Raising a lower bound with dressed operators: 8 electrons in 6 orbitals of thioformamide with its N–C bond stretched to 1.85 Å

Thioformamide (CH₃NS, SMILES NC=S), with its N–C bond stretched from 1.34 to 1.85 Å. It lies in the xy plane. Bond lengths in Å: N–H5 1.01. We keep 8 electrons in 6 localized RHF/6-31G* orbitals, and freeze the other 24. Filled in the mean field: 1 = σ(N–H5), 2 = σ(N–C), 3 = pz(N), 4 = p(S). Empty: 5 = σ*(N–C), 6 = σ*(N–H5).

Let a_p and b_p remove an up and a down electron from orbital p, and E_pq = a_p†a_q + b_p†b_q. Then H = Σ h_pq E_pq + ½ Σ (pq|rs) (E_pq E_rs − δ_qr E_ps) is defined by these rounded integrals, with h_pq = h_qp and (pq|rs) = (qp|rs) = (rs|pq). Any others are set to zero. That can drop small repulsion integrals. With that and the rounding, this H is only a model of the active space. Energies are in millihartree.
h11 = −3821, h22 = −3403, h33 = −3336, h44 = −1952, h55 = −2832, h66 = −2633, h12 = −161, h14 = 11, h15 = −59, h16 = −502, h24 = 38, h25 = −477, h26 = 37, h45 = 228, h46 = 23, h56 = 21
(11|11) = 774, (11|22) = 430, (11|33) = 549, (11|44) = 156, (11|55) = 408, (11|66) = 682, (22|22) = 590, (22|33) = 478, (22|44) = 228, (22|55) = 555, (22|66) = 399, (33|33) = 614, (33|44) = 181, (33|55) = 448, (33|66) = 496, (44|44) = 453, (44|55) = 257, (44|66) = 151, (55|55) = 574, (55|66) = 379, (66|66) = 669
(12|12) = 26, (13|13) = 56, (15|15) = 24, (16|16) = 163, (23|23) = 35, (24|24) = 7, (25|25) = 166, (26|26) = 21, (35|35) = 20, (36|36) = 24, (45|45) = 22, (56|56) = 18
(11|12) = −6, (11|14) = 8, (11|15) = −10, (11|16) = 67, (11|24) = −27, (11|25) = 140, (11|26) = 28, (11|45) = −45, (11|46) = −14, (11|56) = −9, (22|12) = 39, (22|14) = −7, (22|15) = 32, (22|16) = 91, (22|24) = −9, (22|25) = 42, (22|26) = −19, (22|45) = −60, (22|56) = −9, (33|12) = 20, (33|15) = 8, (33|16) = 128, (33|24) = −26, (33|25) = 139, (33|26) = −11, (33|45) = −48, (33|46) = −5, (33|56) = −24, (44|14) = −4, (44|15) = 7, (44|16) = 16, (44|24) = 11, (44|25) = −39, (44|26) = −11, (44|45) = 41, (44|46) = 13, (55|12) = 28, (55|14) = −6, (55|15) = 26, (55|16) = 94, (55|26) = −20, (55|45) = −59, (55|56) = −10, (66|12) = −14, (66|14) = 9, (66|15) = −12, (66|16) = 13, (66|24) = −25, (66|25) = 127, (66|26) = 26, (66|45) = −41, (66|46) = −15, (66|56) = −12
(12|14) = −5, (12|15) = 23, (12|16) = 24, (12|25) = 12, (12|26) = 6, (12|45) = −4, (12|56) = 11, (13|23) = 21, (13|35) = 12, (13|36) = 30, (14|15) = −5, (14|16) = −6, (15|16) = 9, (15|26) = 9, (15|45) = −4, (15|56) = 14, (16|24) = −8, (16|25) = 52, (16|26) = −22, (16|45) = −13, (16|46) = 6, (16|56) = −15, (23|34) = −4, (23|35) = 22, (23|36) = 8, (24|25) = −30, (25|45) = −5, (25|56) = −15, (26|46) = −4, (26|56) = 16, (34|35) = −4, (35|36) = 5

E₀ is the lowest energy of this finite-basis H for 8 electrons with total spin 0. ⟨H⟩ is linear in the moments γ_pq = ⟨E_pq⟩ and Γ(pq|rs) = ⟨E_pq E_rs⟩ − δ_qr γ_ps, the spin-free one- and two-electron reduced density matrices (RDMs). As H is real, we can take the state to be real, with γ_pq = γ_qp and Γ(pq|rs) = Γ(rs|pq) = Γ(qp|sr). Minimizing ⟨H⟩ over all values of the moments that meet a chosen set of necessary conditions is a semidefinite program, and gives a lower bound (the variational 2-RDM method, or bootstrap).

Our operators are the excitations E_pq, the triplet excitations M_pq = √6 b_p†a_q, the singlet pairs S_pq = b_q a_p + b_p a_q, the triplet pairs T_pq = √6 a_q a_p, the hole pairs S† and T†, and c_p = √2 a_p and c†. The square roots only clear fractions. Averaging a state over all directions of its spin leaves γ and Γ unchanged, so we always do so, for trial states too. Then γ and Γ determine the averages of our operators' products. Normal ordering gives
⟨E_pq†E_rs⟩ = δ_pr γ_qs + Γ(qp|rs)
⟨M_pq†M_rs⟩ = 3δ_pr γ_qs − Γ(qp|rs) − 2Γ(qs|rp)
⟨S_pq†S_rs⟩ = Γ(pr|qs) + Γ(ps|qr)
⟨T_pq†T_rs⟩ = Γ(pr|qs) − Γ(ps|qr)
For holes, add 2δ_pq w_rs + 2δ_rs w_pq − δ_ps w_rq − δ_rq w_ps to each Γ(pq|rs), where w = δ − γ.

The N-representability conditions that we impose are:
- Sum rules, two for the number of electrons and one for the total spin: Σ γ_pp = 8, Σ_r Γ(pq|rr) = 7γ_pq and Σ_r Γ(pr|rq) = −2γ_pq.
- Box bounds: 0 ≤ γ_pp ≤ 2, 0 ≤ Γ(pp|qq) ≤ 4, and any other γ is within ±1 and Γ within ±2.
- ⟨A†A⟩ ≥ 0 for each single operator A above.
- The square O†O has ⟨O†O⟩ ≥ 0 for every real combination O of the operators in a chosen basis, so that their moment matrix ⟨A†B⟩ is positive semidefinite. It has a block for each type of operator, and the constant 1 counts as type E. Complete blocks give the P (S, T), Q (S†, T†) and G (E, M) conditions.

This H is small enough to diagonalize, so we do that first. To make a trial state, we take the main kets of the exact lowest state, and optimize and round their amplitudes. This trial state, which we don't normalize, gives an upper bound. In its kets, pq creates the singlet pair a_p†b_q† + a_q†b_p†, and pp creates a_p†b_p†.
ψ = 500|11 22 33 44⟩ − 78|11 33 44 55⟩ − 40|22 33 44 66⟩ − 12|16 25 33 44⟩ − 9|11 22 44 55⟩ − 8|11 22 33 55⟩ − 8|12 33 44 66⟩ − 7|11 22 44 66⟩ + 7|33 44 55 66⟩ − 6|11 24 33 55⟩ − 5|11 25 33 44⟩ − 5|11 33 44 66⟩ − 5|12 33 44 55⟩ − 5|22 33 44 55⟩ − 4|15 26 33 44⟩ + 4|16 22 33 45⟩ − 3|11 22 44 56⟩ − 3|11 33 44 56⟩ − 3|22 33 44 56⟩ − 2|11 22 33 46⟩ + 2|14 22 33 66⟩ − |11 24 33 66⟩ + |15 33 44 66⟩ + |26 33 44 55⟩
Its energy is U ≈ −14798.911, and its correlation energy, counted from its first ket, is 46. The orbitals hold 1.98, 1.95, 2.00, 2.00, 0.05 and 0.02 electrons. By the gap we mean U minus the lower bound, and by a gain or loss a rise or fall of the lower bound. We also solve with complete blocks beforehand, and use that bound and E₀ to judge our progress and decide when to stop.

We start with the operators that act only within orbitals {1, 6}, {2, 5} or {3, 4}:
Complete blocks: c, c†
Block E: 1, E11, E16, E22, E25, E33, E34, E43, E44, E52, E55, E61, E66
Block M: M11, M16, M22, M25, M33, M34, M43, M44, M52, M55, M61, M66
Block S: S11, S16, S22, S25, S33, S34, S44, S55, S66
Block S†: S11†, S16†, S22†, S25†, S33†, S34†, S44†, S55†, S66†
Block T: T16, T25, T34
Block T†: T16†, T25†, T34†
The bound is then −19078.

The solver's cost grows with the size of the moment matrix, so here we add dressed operators: fixed combinations of up to 5 terms, each of which takes only one row. To find candidates, we take the matrix that each block would have if it were complete, as 1 − θ times its value at the minimizer plus θ times its value in ψ. We search it for small submatrices with a negative eigenvalue, and round the lowest eigenvectors of the most promising. There are three ways to use each: imposing only its own square, adding it to the basis as one operator, so that it can mix with the others in its block, and adding each of its terms separately. Each way includes the one before. At each step we try each candidate as one operator, and keep the one that gains most. Afterwards we compare the three ways for the winner and a random sample of the others. Choices are made before rounding, and ties or very near ties are broken arbitrarily. Gains, losses and computed bounds follow from the rounded gaps, so a very small gain or loss shows as zero. Moments, matrix entries, weights and other diagnostics are each rounded from unrounded values, so they can disagree in the last digits, or show as zero when small. Numbers are computed in floating point unless they are called proved. Proved bounds are rounded outwards, and the windows between them come from the printed numbers. By the minimizer we mean the optimal moments, taken near their analytic centre if they aren't unique.

The dual solution is a certificate: it writes ⟨H⟩ as the bound plus nonnegative terms, such as weighted squares. A term's slack is its value in ψ, so the slacks add up to the gap and show where the bound, or ψ, falls short. In a tight certificate, an operator's square can therefore have a large weight only if the operator nearly annihilates ψ. A certificate's split into squares isn't unique, so squares that we quote in different places can come from different splits.

Step 1. The gap is 4279. We try 21 candidates, and show 4.
The off-diagonal moments that lower the minimizer's energy most, relative to ψ, are Γ(22|45) = 2 (0.00 in ψ; coefficient −120 in ⟨H⟩, counting every term with this moment), Γ(45|55) = 2 (0.00 in ψ; coefficient −118 in ⟨H⟩), Γ(33|45) = 2 (0.00 in ψ; coefficient −96 in ⟨H⟩) and Γ(44|45) = −2 (0.00 in ψ; coefficient 82 in ⟨H⟩).
The minimizer has Γ(44|45) = −2 (0.00 in ψ; coefficient 82 in ⟨H⟩) and Γ(14|44) = 2 (0.00 in ψ; coefficient −8 in ⟨H⟩). For A = S44†, B = S45† and C = S14†,
⟨A†A⟩ = 4 − 4γ44 + 2Γ(44|44) = 0.01
⟨A†B⟩ = −2γ45 + 2Γ(44|45) = −4.65, ⟨B†B⟩ = 2 − γ44 − γ55 + Γ(44|55) + Γ(45|54) = 0.08
⟨A†C⟩ = −2γ14 + 2Γ(14|44) = 4, ⟨B†C⟩ = −γ15 + Γ(14|45) + Γ(15|44) = 3.99, ⟨C†C⟩ = 2 − γ11 − γ44 + Γ(11|44) + Γ(14|41) = 0.03
So O = A + B − 0.9C has ⟨O†O⟩ = −24, against less than 0.1 in ψ.
θ | O | ⟨O†O⟩ | in ψ | gain from its square | as one operator | as separate terms
0.7 | E15 − E41 − E66 | −12 | <0.1 | 90 | 345 | 592
0 | M44 − M45 | −14 | <0.1 | 402 | 675 | 675
0 | M15 + M41 + M44 | −36 | <0.1 | 44 | 49 | 630
0 | S44† + S45† − 0.9 S14† | −24 | <0.1 | 64 | 156 | 726
We keep M44 − M45. Since M45 puts an electron into the nearly full p(S), it nearly annihilates ψ, and its square averages to only 0.0023 there.

Step 2. The gap is 3604. We try 22 candidates, and show 5.
Slack in each block or other part of the certificate, leaving out any that rounds to zero: box bounds 3577, single operators 1, E 3, M 3, S† 2, c 12, c† 6.
The minimizer has Γ(11|26) = −2 (0.00 in ψ; coefficient 56 in ⟨H⟩), Γ(12|61) = −2 (0.00 in ψ; coefficient 48 in ⟨H⟩), γ22 = 1.93, γ26 = 0.25, γ66 = 0.03, Γ(11|22) = 3.80, Γ(11|66) = 0.01, Γ(12|21) = −1.90 and Γ(16|61) = 0.00. For O = M12 − M16,
⟨O†O⟩ = [3γ22 − 2Γ(11|22) − Γ(12|21)] + [3γ66 − 2Γ(11|66) − Γ(16|61)] − 2[3γ26 − 2Γ(11|26) − Γ(12|61)] = 0.09 + 0.07 − 13.50 = −13.34, against 0.1 in ψ.
θ | O | ⟨O†O⟩ | in ψ | gain from its square | as one operator | as separate terms
0 | E45 + 0.8 E11 − 0.8 E12 − 0.8 E15 − 0.8 E22 | −23 | 0.1 | 72 | 640 | 1293
0 | M11 + 0.9 M21 + 0.9 M46 | −28 | 0.1 | 99 | 452 | 1152
0 | M12 − M16 | −13 | 0.1 | 243 | 930 | 930
0.7 | S16 − S66 − 0.9 S26 + 0.8 S46 + 0.7 S15 | −39 | 0.1 | 290 | 477 | 1053
0 | S12† − S14† − 0.7 S11† + 0.7 S16† − 0.5 S66† | −38 | 0.7 | 264 | 344 | 791
We keep M12 − M16. Since M16 puts an electron into the nearly full σ(N–H5), it nearly annihilates ψ, and its square averages to only 0.040 there.

Step 3. The gap is 2674. We try 22 candidates, and show 6.
Slack by part: box bounds 2617, single operators 1, E 9, M 28, S 1, S† 6, c 3, c† 9.
Off the diagonal, the energy is lowered most by Γ(22|45) = 2 (0.00 in ψ; coefficient −120 in ⟨H⟩), Γ(33|45) = 2 (0.00 in ψ; coefficient −96 in ⟨H⟩) and Γ(24|25) = 2 (0.00 in ψ; coefficient −60 in ⟨H⟩).
The minimizer has Γ(24|44) = −2 (0.00 in ψ; coefficient 22 in ⟨H⟩), γ22 = 1.88, γ24 = 0.06, γ44 = 1.97, Γ(22|44) = 3.73, Γ(24|42) = −1.84 and Γ(44|44) = 1.95. For O = M42 − M44,
⟨O†O⟩ = [3γ22 − 2Γ(22|44) − Γ(24|42)] + [3γ44 − 3Γ(44|44)] − 2[3γ24 − 3Γ(24|44)] = 0.02 + 0.06 − 12.36 = −12.28, against less than 0.1 in ψ.
θ | O | ⟨O†O⟩ | in ψ | gain from its square | as one operator | as separate terms
0.7 | E15 − E41 − E66 | −12 | <0.1 | 90 | 332 | 585
0 | M14 + M16 + M55 − 0.9 M15 + 0.9 M65 | −77 | 0.2 | 142 | 421 | 945
0 | M42 − M44 | −12 | <0.1 | 163 | 444 | 444
0 | S11† + 0.8 S14† − 0.8 S24† | −14 | <0.1 | 47 | 160 | 477
0 | S24† + S44† | −8.2 | <0.01 | 164 | 308 | 308
0 | T15† − T24† + 0.8 T25† + 0.8 T46† | −26 | <0.1 | 49 | 56 | 206
We keep M42 − M44.

Step 4. The gap is 2230. We try 20 candidates, and show 5.
The minimizer has Γ(26|66) = −2 (0.00 in ψ; coefficient 52 in ⟨H⟩) and Γ(16|64) = −2 (0.00 in ψ; coefficient 12 in ⟨H⟩). For A = M66, B = M26 and C = M41,
⟨A†A⟩ = 3γ66 − 3Γ(66|66) = 0.01
⟨A†B⟩ = −3Γ(26|66) = 6, ⟨B†B⟩ = 3γ66 − 2Γ(22|66) − Γ(26|62) = 0.01
⟨A†C⟩ = −Γ(14|66) − 2Γ(16|64) = 6, ⟨B†C⟩ = −Γ(14|26) − 2Γ(16|24) = −3.05, ⟨C†C⟩ = 3γ11 − 2Γ(11|44) − Γ(14|41) = 0.01
So O = A − 0.8B − 0.8C has ⟨O†O⟩ = −23, against less than 0.1 in ψ.
θ | O | ⟨O†O⟩ | in ψ | gain from its square | as one operator | as separate terms
0 | E41 + E45 + E66 − 0.8 E12 − 0.8 E15 | −31 | <0.1 | 119 | 438 | 872
0 | M66 − 0.8 M26 − 0.8 M41 | −23 | <0.1 | 144 | 458 | 758
0 | S46 − 0.8 S14 + 0.8 S16 − 0.8 S66 − 0.6 S11 | −30 | 2.4 | 170 | 218 | 289
0.7 | T24† − T46† − 0.9 T15† | −18 | <0.1 | 50 | 50 | 200
0 | T15† − T24† + T46† | −19 | 0.1 | 50 | 50 | 200
We keep M66 − 0.8 M26 − 0.8 M41.

Step 5. The gap is 1772. We try 22 candidates, and show 5.
Terms with most slack, taking at most one from each block: 42(2 + Γ(13|23)) has 84; 39(2 + Γ(15|55)) has 78.
Off the diagonal, the energy is lowered most by Γ(33|45) = 2 (0.00 in ψ; coefficient −96 in ⟨H⟩), Γ(12|55) = −2 (0.01 in ψ; coefficient 56 in ⟨H⟩) and Γ(11|24) = 2 (0.01 in ψ; coefficient −54 in ⟨H⟩).
The minimizer has Γ(16|65) = 2 (0.00 in ψ; coefficient −30 in ⟨H⟩), Γ(15|66) = 2 (0.00 in ψ; coefficient −24 in ⟨H⟩), γ55 = 0.19, γ66 = 0.09, Γ(11|55) = 0.36, Γ(15|51) = −0.19 and Γ(66|66) = 0.07. For O = M15 + M66,
⟨O†O⟩ = [3γ55 − 2Γ(11|55) − Γ(15|51)] + [3γ66 − 3Γ(66|66)] − 2[Γ(15|66) + 2Γ(16|65)] = 0.04 + 0.06 − 12.00 = −11.90, against less than 0.1 in ψ.
θ | O | ⟨O†O⟩ | in ψ | gain from its square | as one operator | as separate terms
0 | E66 + 0.9 E45 − 0.8 E12 − 0.8 E21 + 0.7 E54 | −22 | 1.0 | 59 | 225 | 353
0 | M15 + M66 | −12 | <0.1 | 89 | 435 | 435
0 | M41 + 0.9 M15 − 0.9 M55 + 0.9 M66 − 0.8 M26 | −72 | <0.1 | 196 | 335 | 720
0.7 | S11† − S15† − S45† | −23 | <0.1 | 70 | 203 | 450
0.7 | T36 − 0.9 T35 | −6.5 | 0.17 | 36 | 36 | 41
We keep M15 + M66.

Step 6. The gap is 1337. We try 27 candidates, and show 5.
The minimizer has Γ(46|66) = 2 (0.00 in ψ; coefficient −30 in ⟨H⟩), Γ(26|46) = 2 (0.00 in ψ; coefficient −8 in ⟨H⟩), Γ(26|44) = −2 (0.00 in ψ; coefficient −22 in ⟨H⟩), Γ(22|44) = 3.50, Γ(24|42) = −1.67, Γ(24|46) = −0.70, Γ(44|66) = 0.16, Γ(46|64) = −0.05 and Γ(66|66) = 0.08. For O = S66 − 0.9 S46 − 0.8 S24,
⟨O†O⟩ = 2Γ(66|66) + 0.81[Γ(44|66) + Γ(46|64)] + 0.64[Γ(22|44) + Γ(24|42)] − 3.6Γ(46|66) − 3.2Γ(26|46) + 1.44[Γ(24|46) + Γ(26|44)] = 0.16 + 0.09 + 1.17 − 7.20 − 6.40 − 3.89 = −16.07, against 1.3 in ψ.
θ | O | ⟨O†O⟩ | in ψ | gain from its square | as one operator | as separate terms
0 | E13 + E32 | −3.9 | 0.02 | 81 | 113 | 137
0 | M56 + 0.7 M25 + 0.7 M66 | −16 | 0.1 | 19 | 274 | 274
0 | S66 − 0.9 S46 − 0.8 S24 | −16 | 1.3 | 45 | 67 | 166
0 | T14† − 0.9 T12† − 0.9 T16† − 0.9 T45† + 0.7 T15† | −36 | <0.1 | 23 | 28 | 193
0.7 | T16† + 0.9 T12† − 0.9 T14† | −16 | <0.1 | 11 | 12 | 57
We keep M56 + 0.7 M25 + 0.7 M66.

Step 7. The gap is 1063. We try 22 candidates, and show 6.
Slack by part: box bounds 927, single operators 1, E 18, M 77, S 4, S† 8, c 6, c† 22.
Off the diagonal, the energy is lowered most by Γ(33|45) = 2 (0.00 in ψ; coefficient −96 in ⟨H⟩), Γ(11|24) = 2 (0.01 in ψ; coefficient −54 in ⟨H⟩), Γ(33|56) = 2 (0.00 in ψ; coefficient −48 in ⟨H⟩) and Γ(16|26) = 2 (0.03 in ψ; coefficient −44 in ⟨H⟩).
The minimizer has Γ(13|23) = −2 (0.00 in ψ; coefficient 42 in ⟨H⟩), γ22 = 1.80, γ33 = 2.00, Γ(13|31) = −1.85 and Γ(23|32) = −1.80. For O = E13 + E32,
⟨O†O⟩ = [γ33 + Γ(13|31)] + [γ22 + Γ(23|32)] + 2Γ(13|23) = 0.15 + 0.00 − 4.00 = −3.85, against 0.02 in ψ.
θ | O | ⟨O†O⟩ | in ψ | gain from its square | as one operator | as separate terms
0 | E13 + E32 | −3.9 | 0.02 | 81 | 113 | 137
0.7 | M46 + M66 − 0.9 M26 − 0.7 M11 + 0.7 M41 | −44 | <0.1 | 52 | 195 | 540
0 | S66 − 0.6 S24 − 0.6 S46 − 0.5 S12 + 0.5 S14 | −19 | 1.6 | 77 | 96 | 291
0.7 | S66 − 0.7 S46 − 0.4 S12 + 0.4 S14 − 0.4 S24 | −16 | 0.9 | 96 | 117 | 291
0.7 | S46 − S66 | −7.6 | 0.05 | 57 | 121 | 121
0.7 | S33† + 0.6 S15† + 0.5 S12† − 0.5 S24† + 0.4 S26† | −16 | <0.1 | 99 | 155 | 384
We keep M46 + M66 − 0.9 M26 − 0.7 M11 + 0.7 M41.

Step 8. The gap is 868. We try 23 candidates, and show 6.
The minimizer has Γ(44|46) = −2 (−0.01 in ψ; coefficient 26 in ⟨H⟩) and Γ(26|46) = 2 (0.00 in ψ; coefficient −8 in ⟨H⟩). For A = M46, B = M44 and C = M62,
⟨A†A⟩ = 3γ66 − 2Γ(44|66) − Γ(46|64) = 0
⟨A†B⟩ = 3γ46 − 3Γ(44|46) = 6.35, ⟨B†B⟩ = 3γ44 − 3Γ(44|44) = 0.27
⟨A†C⟩ = −3Γ(26|46) = −6, ⟨B†C⟩ = −2Γ(24|46) − Γ(26|44) = 4.06, ⟨C†C⟩ = 3γ22 − 2Γ(22|66) − Γ(26|62) = 5.13
So O = A − 0.9B + 0.7C has ⟨O†O⟩ = −22, against 2.8 in ψ.
θ | O | ⟨O†O⟩ | in ψ | gain from its square | as one operator | as separate terms
0 | E26 − 0.8 E24 − 0.8 E33 + 0.7 E11 + 0.7 E54 | −18 | 1.0 | 40 | 116 | 293
0.7 | E24 − 0.9 E26 − 0.8 E66 | −8.2 | 0.07 | 81 | 134 | 227
0 | M46 − 0.9 M44 + 0.7 M62 | −22 | 2.8 | 52 | 224 | 378
0.7 | M26 − M44 + M46 − 0.8 M66 + 0.5 M64 | −54 | 1.5 | 107 | 234 | 429
0.7 | M44 − M46 − 0.8 M26 | −24 | <0.1 | 99 | 345 | 345
0.7 | S26 + 0.9 S66 − 0.7 S24 + 0.5 S15 + 0.5 S33 | −21 | 2.0 | 69 | 94 | 156
We keep M44 − M46 − 0.8 M26.

Step 9. The gap is 523. We try 21 candidates, and show 5.
Slack by part: box bounds 406, E 18, M 57, S 1, S† 12, c 7, c† 22.
Terms with most slack: 42(2 + Γ(13|23)) has 84; 26(2 − Γ(16|45)) has 51.
Off the diagonal, the energy is lowered most by Γ(33|45) = 2 (0.00 in ψ; coefficient −96 in ⟨H⟩), Γ(11|24) = 2 (0.01 in ψ; coefficient −54 in ⟨H⟩) and Γ(13|23) = −2 (0.00 in ψ; coefficient 42 in ⟨H⟩).
The minimizer has Γ(26|46) = 2 (0.00 in ψ; coefficient −8 in ⟨H⟩), Γ(23|43) = 2 (0.00 in ψ; coefficient −8 in ⟨H⟩), Γ(22|44) = 3.48, Γ(24|42) = −1.63, Γ(33|33) = 1.98, Γ(36|36) = −0.04 and Γ(66|66) = 0.13. For O = S24 − 0.9 S66 − 0.5 S33,
⟨O†O⟩ = [Γ(22|44) + Γ(24|42)] + 1.62Γ(66|66) + 0.5Γ(33|33) − 3.6Γ(26|46) − 2Γ(23|43) + 1.8Γ(36|36) = 1.85 + 0.21 + 0.99 − 7.20 − 4.00 − 0.07 = −8.22, against 2.9 in ψ.
θ | O | ⟨O†O⟩ | in ψ | gain from its square | as one operator | as separate terms
0.7 | M35 − 0.7 M13 + 0.7 M43 | −17 | <0.1 | 34 | 65 | 76
0 | S24 − 0.9 S66 − 0.5 S33 | −8.2 | 2.9 | 18 | 23 | 23
0 | S12† + S33† | −8.0 | <0.01 | 84 | 159 | 159
0 | S33† + 0.5 S12† + 0.5 S15† − 0.5 S24† − 0.5 S45† | −16 | <0.1 | 67 | 95 | 277
0 | T34† − 0.8 T36† − 0.5 T35† − 0.4 T23† | −11 | <0.1 | 28 | 28 | 38
We keep S12† + S33†.

Step 10. The gap is 364. We try 21 candidates, and show 6.
Slack by part: box bounds 312, E 9, M 28, S 1, S† 6, c 4, c† 4.
Terms with most slack: 26(2 − Γ(16|45)) has 51; 24(2 + Γ(13|53)) has 48.
The minimizer has Γ(46|55) = −2 (0.00 in ψ; coefficient 0 in ⟨H⟩) and Γ(16|45) = 2 (0.03 in ψ; coefficient −26 in ⟨H⟩). For A = T56, B = T45, C = T14 and D = T26,
⟨A†A⟩ = Γ(55|66) − Γ(56|65) = 0.14
⟨A†B⟩ = Γ(45|56) − Γ(46|55) = 3.02, ⟨B†B⟩ = Γ(44|55) − Γ(45|54) = 0.35
⟨A†C⟩ = Γ(15|46) − Γ(16|45) = −3.09, ⟨B†C⟩ = Γ(14|45) − Γ(15|44) = 0.27, ⟨C†C⟩ = Γ(11|44) − Γ(14|41) = 5.52
⟨A†D⟩ = Γ(25|66) − Γ(26|65) = 0.01, ⟨B†D⟩ = Γ(24|65) − Γ(25|64) = −0.01, ⟨C†D⟩ = Γ(12|46) − Γ(16|42) = −3.02, ⟨D†D⟩ = Γ(22|66) − Γ(26|62) = 0.18
So O = A − 0.8B + 0.5C + 0.4D has ⟨O†O⟩ = −7.6, against 1.5 in ψ.
θ | O | ⟨O†O⟩ | in ψ | gain from its square | as one operator | as separate terms
0 | M35 + 0.8 M43 + 0.7 M32 − 0.6 M13 − 0.5 M63 | −30 | 1.5 | 57 | 88 | 144
0.7 | M35 + M43 − 0.6 M13 + 0.6 M32 | −26 | <0.1 | 37 | 72 | 91
0.7 | S26 + 0.9 S15 + 0.8 S33 + 0.8 S56 − 0.7 S45 | −18 | 2.6 | 61 | 62 | 134
0 | S33† + 0.5 S15† − 0.5 S24† + 0.5 S26† − 0.5 S45† | −16 | <0.1 | 60 | 68 | 167
0 | T56 − 0.8 T45 + 0.5 T14 + 0.4 T26 | −7.6 | 1.5 | 21 | 21 | 80
0 | T34† − T36† | −7.3 | <0.01 | 22 | 23 | 23
We keep M35 + 0.8 M43 + 0.7 M32 − 0.6 M13 − 0.5 M63.

Step 11. The gap is 276.2. We try 23 candidates, and show 5.
Off the diagonal, the energy is lowered most by Γ(33|45) = 2 (0.00 in ψ; coefficient −96 in ⟨H⟩), Γ(11|24) = 2 (0.01 in ψ; coefficient −54 in ⟨H⟩) and Γ(16|45) = 2 (0.03 in ψ; coefficient −26 in ⟨H⟩).
The minimizer has Γ(16|42) = 2 (0.00 in ψ; coefficient −16 in ⟨H⟩), γ11 = 1.93, γ66 = 0.09, Γ(11|22) = 3.65, Γ(12|21) = −1.79, Γ(12|46) = −1.03, Γ(44|66) = 0.12 and Γ(46|64) = −0.04. For O = M21 + M46,
⟨O†O⟩ = [3γ11 − 2Γ(11|22) − Γ(12|21)] + [3γ66 − 2Γ(44|66) − Γ(46|64)] − 2[Γ(12|46) + 2Γ(16|42)] = 0.28 + 0.07 − 5.94 = −5.59, against 0.14 in ψ.
θ | O | ⟨O†O⟩ | in ψ | gain from its square | as one operator | as separate terms
0.7 | E11 − E33 + 0.9 E45 − 0.7 E24 − 0.7 E42 | −16 | 0.1 | 2.8 | 70.5 | 107.0
0.7 | M34 − M43 − 0.9 M32 + 0.8 M23 + 0.7 M35 | −34 | 0.2 | 6.3 | 14.9 | 30.2
0 | M21 + M46 | −5.6 | 0.14 | 27.7 | 39.5 | 39.5
0.7 | S66 − 0.5 S24 | −3.4 | 0.51 | 13.7 | 18.2 | 18.2
0.7 | S66 − 0.6 S24 − 0.5 S56 + 0.3 S33 | −6.4 | 1.1 | 19.3 | 21.0 | 38.4
We keep E11 − E33 + 0.9 E45 − 0.7 E24 − 0.7 E42. To see why E11 and E33 go together, note that E11|11 22 33 44⟩ = E33|11 22 33 44⟩. So this ket of ψ is annihilated by E11 − E33. Its square averages to 0.031 in ψ, against 4.0 for E11 alone.

Step 12. The gap is 205.7. We try 22 candidates, and show 6.
Slack by part: box bounds 129, E 24, M 38, S 1, S† 8, c 4, c† 2.
Terms with most slack: 10(2 − Γ(35|36)) has 20; the square of M22 + 0.95 M12 − 0.65 M41 − 0.63 M56 + … with weight 28 has 17; the square of E45 − 0.78 E24 − 0.78 E42 + 1.23 + … with weight 32 has 17.
Off the diagonal, the energy is lowered most by Γ(33|45) = 2 (0.00 in ψ; coefficient −96 in ⟨H⟩), Γ(24|33) = 1.45 (0.01 in ψ; coefficient −52 in ⟨H⟩), Γ(23|63) = −2 (0.00 in ψ; coefficient 16 in ⟨H⟩) and γ25 = 0.017 (−0.016 in ψ; coefficient −954 in ⟨H⟩).
The minimizer has Γ(26|46) = 2 (0.00 in ψ; coefficient −8 in ⟨H⟩) and Γ(23|43) = 2 (0.00 in ψ; coefficient −8 in ⟨H⟩). For A = S24, B = S66, C = S33 and D = S56,
⟨A†A⟩ = Γ(22|44) + Γ(24|42) = 1.88
⟨A†B⟩ = 2Γ(26|46) = 4, ⟨B†B⟩ = 2Γ(66|66) = 0.14
⟨A†C⟩ = 2Γ(23|43) = 4, ⟨B†C⟩ = 2Γ(36|36) = −0.16, ⟨C†C⟩ = 2Γ(33|33) = 3.93
⟨A†D⟩ = Γ(25|46) + Γ(26|45) = 0.03, ⟨B†D⟩ = 2Γ(56|66) = 0.01, ⟨C†D⟩ = 2Γ(35|36) = 4, ⟨D†D⟩ = Γ(55|66) + Γ(56|65) = 0.09
So O = A − 0.9B − 0.8C + 0.7D has ⟨O†O⟩ = −14, against 4.5 in ψ.
θ | O | ⟨O†O⟩ | in ψ | gain from its square | as one operator | as separate terms
0 | E46 + 0.7 E22 − 0.7 E33 | −5.5 | 0.05 | 23.0 | 46.0 | 46.0
0.7 | E46 + 0.7 E22 − 0.7 E33 + 0.7 E55 + 0.4 E64 | −11 | 0.3 | 34.2 | 44.9 | 46.5
0.7 | M43 + 0.8 M32 + 0.5 M31 + 0.5 M36 | −17 | <0.1 | 8.5 | 35.2 | 53.1
0 | S24 − 0.9 S66 − 0.8 S33 + 0.7 S56 | −14 | 4.5 | 9.3 | 20.7 | 38.5
0 | S33† + 0.6 S26† − 0.5 S24† − 0.5 S56† | −12 | 0.5 | 12.1 | 24.5 | 75.7
0 | T34† − 0.8 T36† − 0.6 T35† | −9.3 | <0.01 | 33.9 | 35.1 | 40.7
We keep E46 + 0.7 E22 − 0.7 E33. Note that E22|11 22 33 44⟩ = E33|11 22 33 44⟩. So this ket of ψ is annihilated by E22 − E33. Its square averages to 0.10 in ψ, against 3.9 for E22 alone.

Step 13. The gap is 159.7. We try 23 candidates, and show 6.
The minimizer has Γ(26|46) = 2 (0.00 in ψ; coefficient −8 in ⟨H⟩), Γ(22|44) = 3.65, Γ(24|42) = −1.75 and Γ(66|66) = 0.07. For O = S66 − 0.8 S24,
⟨O†O⟩ = 2Γ(66|66) + 0.64[Γ(22|44) + Γ(24|42)] − 3.2Γ(26|46) = 0.14 + 1.22 − 6.40 = −5.04, against 1.3 in ψ.
θ | O | ⟨O†O⟩ | in ψ | gain from its square | as one operator | as separate terms
0.7 | E45 + 0.6 E11 − 0.6 E21 − 0.6 E33 + 0.3 E54 | −7.6 | 0.19 | 14.8 | 59.8 | 65.0
0 | S66 − 0.8 S24 | −5.0 | 1.3 | 12.5 | 18.3 | 18.3
0.7 | S66 + 0.9 S26 − 0.8 S56 − 0.7 S24 + 0.6 S33 | −15 | 2.4 | 24.1 | 29.9 | 55.0
0.7 | S33† − 0.6 S24† + 0.6 S26† + 0.5 S45† | −13 | <0.1 | 7.9 | 17.0 | 46.4
0 | S33† − 0.8 S56† | −5.3 | 1.3 | 16.4 | 24.6 | 24.6
0.7 | T56 − 0.9 T25 + 0.2 T14 | −2.2 | 0.23 | 1.8 | 5.8 | 5.8
We keep E45 + 0.6 E11 − 0.6 E21 − 0.6 E33 + 0.3 E54.

Step 14. The gap is 99.9. We try 17 candidates, and show 5.
Terms with most slack: 10(2 − Γ(35|36)) has 20; 8.0(2 − Γ(15|45)) has 16.
Off the diagonal, the energy is lowered most by Γ(23|63) = −2 (0.00 in ψ; coefficient 16 in ⟨H⟩), Γ(11|26) = −0.43 (0.00 in ψ; coefficient 56 in ⟨H⟩) and Γ(13|53) = −0.95 (0.00 in ψ; coefficient 24 in ⟨H⟩).
The minimizer has Γ(26|46) = 2 (0.00 in ψ; coefficient −8 in ⟨H⟩), Γ(22|44) = 3.83, Γ(24|42) = −1.91 and Γ(66|66) = 0.05. For O = S66 − 0.8 S24,
⟨O†O⟩ = 2Γ(66|66) + 0.64[Γ(22|44) + Γ(24|42)] − 3.2Γ(26|46) = 0.10 + 1.23 − 6.40 = −5.07, against 1.3 in ψ.
θ | O | ⟨O†O⟩ | in ψ | gain from its square | as one operator | as separate terms
0 | E23 + 0.9 E36 − 0.8 E34 − 0.6 E53 | −10 | 0.7 | 10.1 | 14.6 | 28.2
0 | S66 − 0.8 S24 | −5.1 | 1.3 | 12.7 | 18.2 | 18.2
0.7 | S66 + 0.9 S26 − 0.8 S56 − 0.7 S24 + 0.6 S33 | −15 | 2.4 | 24.0 | 28.7 | 50.2
0 | S33 − 0.9 S24 + 0.7 S26 − 0.7 S56 + 0.7 S66 | −18 | 5.6 | 12.2 | 26.2 | 50.2
0 | T25 − T56 | −0.76 | 0.010 | 0.5 | 0.7 | 0.7
We keep S66 + 0.9 S26 − 0.8 S56 − 0.7 S24 + 0.6 S33.

With 14 dressed operators, the bound is −14870.1 and the gap is 71.2. We stop here to keep the program small. The operators' squares alone would leave a gap of 2856, and their separate terms (22 new operators) would leave 33.6.
For comparison, a greedy search with up to 14 plain operators picks these, with the gap after each: M12 → 3344; M45 → 2674; E42 → 2176; M26 → 1732; M15 → 1325; E56 → 1040; E46 → 782; E41 → 543; S12† → 384; E45 → 276.1; S15† → 213.5; S24† → 159.9; S45† → 119.0; S26 → 79.6.

Completing every block, which gives all of P, Q and G, would leave a gap of 1.295. Adding the T1 and T2 conditions as well, ⟨O†O + OO†⟩ ≥ 0 for every cubic O, would leave 0.173.

The sum-of-squares certificate for the conditions that we chose, rounded to rational numbers and verified in exact arithmetic, proves E₀ ≥ −14870.2. These are some of its main squares:
weight | operator | slack
234 | E16 + 0.22 E22 + 0.21 E55 − 1.04 + … | 3
187 | E33 + 0.82 E11 + 0.76 E25 − 4.14 + … | 2
84 | S22† + 0.38 S12† + 0.38 S33† + 0.24 S11† + … | 1
53 | E11 + 0.92 E66 + 0.49 E25 − 2.42 + … | 0.2
30 | M25 − 0.54 M26 − 0.53 M56 − 0.39 M16 + … | 2
25 | M16 + 0.92 M66 − 0.57 M26 + 0.42 M46 + … | 1
The sum E22 + E55 counts the electrons in σ(N–C) and σ*(N–C) together, and that number fluctuates much less than its parts: its variance is 0.0045 in ψ, against 0.10 for E22 alone.

With the trial state, we have proved −14870.2 ≤ E₀ ≤ −14798.9, a window of 71.3, or 1.6 times ψ's correlation energy. Our earlier diagonalization gave E₀ ≈ −14799.1, so the lower bound is off by 71.1 and the upper by 0.2.